Local energies for Rydberg atoms with blockade on a graph of five sites and seven bonds

The bonds ⟨ij⟩ are 1–2, 1–3, 1–4, 2–3, 2–4, 3–4, 4–5. Each atom is 0 or 1 (excited, at energy δ), and bonded atoms are never both excited. Each allowed flip has amplitude −g. Enclose the lowest eigenvalue E₀ for
  (a) g = 1 on site 5 and 3 elsewhere; δ = −1 on site 5 and −3 elsewhere
  (b) g = 2; δ = 2 on sites 4, 5 and −3 elsewhere
  (c) g = 1; δ = 0

Bounds are rounded outwards (lower ones down, upper ones up). Percentages come from the rounded numbers as printed.

(a) No off-diagonal element is positive, so by Perron–Frobenius some ground state is nonnegative and has every symmetry. Up to the site permutations (1 2 3) and (1 2), the amplitudes (with their weights) are ψ₁ on 00000 (1), ψ₂ on 10000 (3), ψ₃ on 00010 (1), ψ₄ on 00001 (1), ψ₅ on 10001 (3). The weight w counts the configurations that share an amplitude. H is symmetric for the squared norm Σ wψ², and ⟨H⟩ = Σ wψ(Hψ)/Σ wψ². On the amplitudes, H acts as
  (Hψ)₁ = −9ψ₂ − 3ψ₃ − ψ₄
  (Hψ)₂ = −3ψ₁ − 3ψ₂ − ψ₅
  (Hψ)₃ = −3ψ₁ − 3ψ₃
  (Hψ)₄ = −ψ₁ − ψ₄ − 9ψ₅
  (Hψ)₅ = −ψ₂ − 3ψ₄ − 4ψ₅
The row sums are −13, −7, −6, −11, −8, so E₀ ≥ −13 (Gershgorin).

For any positive ψ, the lowest level is a weighted average of the entry-by-entry ratios Hψ/ψ, as the overlap of ψ with that nonnegative ground state shows. So the least ratio is a lower bound (Barta), while ⟨H⟩ is an upper bound. ψ = (5, 3, 3, 4, 3) gives Hψ = (−40, −27, −24, −36, −27), with ratios −8, −9, −8, −9, −9. The least gives E₀ ≥ −9, and ⟨H⟩ = (−200 − 243 − 72 − 144 − 243)/(25 + 27 + 9 + 16 + 27) = −451/52 ≤ −8.6730.

ψ = (15, 10, 8, 17, 13) gives Hψ = (−131, −88, −69, −149, −113), with ratios of about −8.73, −8.8, −8.625, −8.76, −8.69. The least gives E₀ ≥ −44/5 = −8.8, and ⟨H⟩ = (−1965 − 2640 − 552 − 2533 − 4407)/(225 + 300 + 64 + 289 + 507) ≤ −8.7342.

ψ = (67, 45, 35, 75, 57) gives Hψ = (−585, −393, −306, −655, −498), with ratios of about −8.73, −8.73, −8.74, −8.73, −8.74. The least gives E₀ ≥ −306/35 ≥ −8.7429, and ⟨H⟩ = (−39195 − 53055 − 10710 − 49125 − 85158)/(4489 + 6075 + 1225 + 5625 + 9747) ≤ −8.7346.

Hence −8.7429 ≤ E₀ ≤ −8.7346, a gap of 0.18% of the trial energy's depth below the best unsymmetrized configuration (at −4). Numerically (uncertified) E₀ ≈ −8.73469, so the lower bound has 99% of the slack.

(b) Now
  (Hψ)₁ = −6ψ₂ − 2ψ₃ − 2ψ₄
  (Hψ)₂ = −2ψ₁ − 3ψ₂ − 2ψ₅
  (Hψ)₃ = −2ψ₁ + 2ψ₃
  (Hψ)₄ = −2ψ₁ + 2ψ₄ − 6ψ₅
  (Hψ)₅ = −2ψ₂ − 2ψ₄ − ψ₅
The row sums are −10, −7, 0, −6, −5, so E₀ ≥ −10.

ψ = (4, 3, 1, 3, 2) gives Hψ = (−26, −21, −6, −14, −14), with ratios of about −6.5, −7, −6, −4.67, −7. The least gives E₀ ≥ −7, and ⟨H⟩ = (−104 − 189 − 6 − 42 − 84)/(16 + 27 + 1 + 9 + 12) = −85/13 ≤ −6.5384.

ψ = (12, 10, 3, 7, 6) gives Hψ = (−80, −66, −18, −46, −40), with ratios of about −6.67, −6.6, −6, −6.57, −6.67. The least gives E₀ ≥ −20/3 ≥ −6.6667, and ⟨H⟩ = (−960 − 1980 − 54 − 322 − 720)/(144 + 300 + 9 + 49 + 108) = −2018/305 ≤ −6.6163.

ψ = (77, 64, 18, 45, 39) gives Hψ = (−510, −424, −118, −298, −257), with ratios of about −6.62, −6.625, −6.56, −6.62, −6.59. The least gives E₀ ≥ −53/8 = −6.625, and ⟨H⟩ = (−39270 − 81408 − 2124 − 13410 − 30069)/(5929 + 12288 + 324 + 2025 + 4563) ≤ −6.6170.

Hence −6.625 ≤ E₀ ≤ −6.6170, a gap of 0.22% of the trial energy's depth below the best unsymmetrized configuration (at −3). Numerically E₀ ≈ −6.61713, so the lower bound has 98% of the slack.

(c) Now
  (Hψ)₁ = −3ψ₂ − ψ₃ − ψ₄
  (Hψ)₂ = −ψ₁ − ψ₅
  (Hψ)₃ = −ψ₁
  (Hψ)₄ = −ψ₁ − 3ψ₅
  (Hψ)₅ = −ψ₂ − ψ₄
The row sums are −5, −2, −1, −4, −2, so E₀ ≥ −5.

ψ = (2, 1, 1, 2, 1) gives Hψ = (−6, −3, −2, −5, −3), with ratios −3, −3, −2, −2.5, −3. The least gives E₀ ≥ −3, and ⟨H⟩ = (−12 − 9 − 2 − 10 − 9)/(4 + 3 + 1 + 4 + 3) = −14/5 = −2.8.

ψ = (17, 9, 6, 16, 9) gives Hψ = (−49, −26, −17, −44, −25), with ratios of about −2.88, −2.89, −2.83, −2.75, −2.78. The least gives E₀ ≥ −26/9 ≥ −2.8889, and ⟨H⟩ = (−833 − 702 − 102 − 704 − 675)/(289 + 243 + 36 + 256 + 243) = −3016/1067 ≤ −2.8266.

ψ = (34, 18, 12, 30, 17) gives Hψ = (−96, −51, −34, −85, −48), with ratios of about −2.82, −2.83, −2.83, −2.83, −2.82. The least gives E₀ ≥ −17/6 ≥ −2.8334, and ⟨H⟩ = (−3264 − 2754 − 408 − 2550 − 2448)/(1156 + 972 + 144 + 900 + 867) = −1632/577 ≤ −2.8284.

Hence −2.8334 ≤ E₀ ≤ −2.8284, a gap of 0.18% of the trial energy's depth below the best unsymmetrized configuration (at 0). Numerically E₀ ≈ −2.82843, so the lower bound has over 99% of the slack.